Two-orbital bosons with pair exchange on the body-centred cubic lattice at filling 1

Each site of the infinite body-centred cubic lattice holds any number of bosons a and b, with n = n_a + n_b. A site has 8 neighbours.
H = −Σ_⟨ij⟩ K_ij + Σ u_i, with K_ij = a_i†a_j + b_i†b_j + h.c. and u = 24n(n − 1) − 4(a†² + b†²)(a² + b²).
Bound e, the lowest energy per site at mean density ⟨n⟩ = 1.

Bounds and percentage ranges are rounded outwards (lower ends down, upper ends up). Gaps and other percentages come from the printed numbers.

Anderson's bound writes H as a sum of overlapping cluster Hamiltonians h, each at least its lowest level. A chemical potential handles the density: replacing u by v = u − 1.4n shifts e by −1.4. Each h conserves N = Σ n, so small N can be diagonalized (levels at or near the minimum are rounded down, to certified floors). For the tail of large N, h is bounded by a sum of one-site floors, since ±K_ij ≤ n_i + n_j, and (a†² + b†²)(a² + b²) ≤ n² gives u ≥ −24n + 20n².
A bond has h = −K₁₂ + (1/8)(v₁ + v₂). On |b, b⟩, |a, b⟩, |a, a⟩, |b², 0⟩, |ab, 0⟩, |a², 0⟩ (symmetrized) it is [−0.35, 0, 0, −2, 0, 0; 0, −0.35, 0, 0, −2, 0; 0, 0, −0.35, 0, 0, −2; −2, 0, 0, 4.65, 0, −1; 0, −2, 0, 0, 5.65, 0; 0, 0, −2, −1, 0, 4.65]. For N = 0…2 the lowest levels are 0, −1.175, −1.1785. For whole n the floor is 2.5n² − 4.175n ≥ 3n − 4.675 on each end, so h ≥ 3N − 9.35, which is at least −0.35 from N = 3 on. So e ≥ 1.4 + 4 × (−1.1785) ≥ −3.314.

Trial states bound e from above. The best Gutzwiller product of one-site states that was found has probabilities P(0), P(1), … ≈ 0.056, 0.889, 0.055, <0.001, … with a condensate amplitude of 0.53. From its unrounded amplitudes, on-site energy 2.0045 and hopping −2.2491 give e ≤ −0.244. Products of clusters of 2 sites, holding 1/8 of the bonds, give −0.273. Those of 3 sites, holding 1/6 of the bonds, give −0.283. A pair gas starts from n = 1 everywhere, each site in its lowest state, with energy 0. Exciting a bond to the normalized first-order correction to its two sites costs Δ = 480/13, with matrix element τ = 1.961. Let ψ be the square root of a distribution that excites disjoint bonds with weight y² each, y = 0.051. As ψ ≥ 0 and no off-diagonal element of H is positive, other hops can be dropped, and a bond that is excited with probability w adds at most w(Δ − 2τ/y). The monomer–dimer recursion gives w ≥ 0.002504. With 4 bonds per site that adds at most −0.400, so e ≤ −0.400.

In the table, a cluster's bonds first have equal weights within a class, each with its share of its ends. Then each u, n and bond gets its own weight. The chemical potential is optimized for every entry. Sectors up to the listed N are certified one by one, on symmetric states, which hold the lowest level by Perron–Frobenius. Gaps from the reweighted bounds to −0.400 are relative to T = 0.770, the size of the retained hopping energy in the pair gas.
clusters | sites | N ≤ | states in the largest sector | e ≥ (equal) | e ≥ (reweighted) | gap | seconds
bonds | 2 | 18 | 670 | −3.314 | −3.314 | 378% | 0.2
pairs of adjacent bonds | 3 | 6 | 246 | −2.305 | −2.176 | 231% | 0.2
4-rings | 4, 4 | 8 | 939 | −1.918 | −1.918 | 197% | 0.3

For the 4-rings, leaving the weights of n, of u or of the bonds unoptimized gives −1.918, −1.918 or −1.918. With all weights free, also making equivalent sites agree on every P(n) up to n = 4 adds nothing visible. Thus −1.918 ≤ e ≤ −0.400, and the Gutzwiller bound is too high by 20% to 218% of T.

With the hopping scaled by s, using reweighted 4-rings:
s | e ≥ | Gutzwiller e ≤
1/4 | −0.114 | 0.000
1/2 | −0.461 | 0.000
3/4 | −1.061 | 0.000
5/4 | −3.012 | −1.021
3/2 | −4.298 | −2.099
2 | −7.272 | −4.760
As e is concave in s, the true hopping energy at s = 1 is at least (−7.272 + 0.4)/1 = −6.872 and at most (−0.4 + 0.114)/0.75 < −0.381.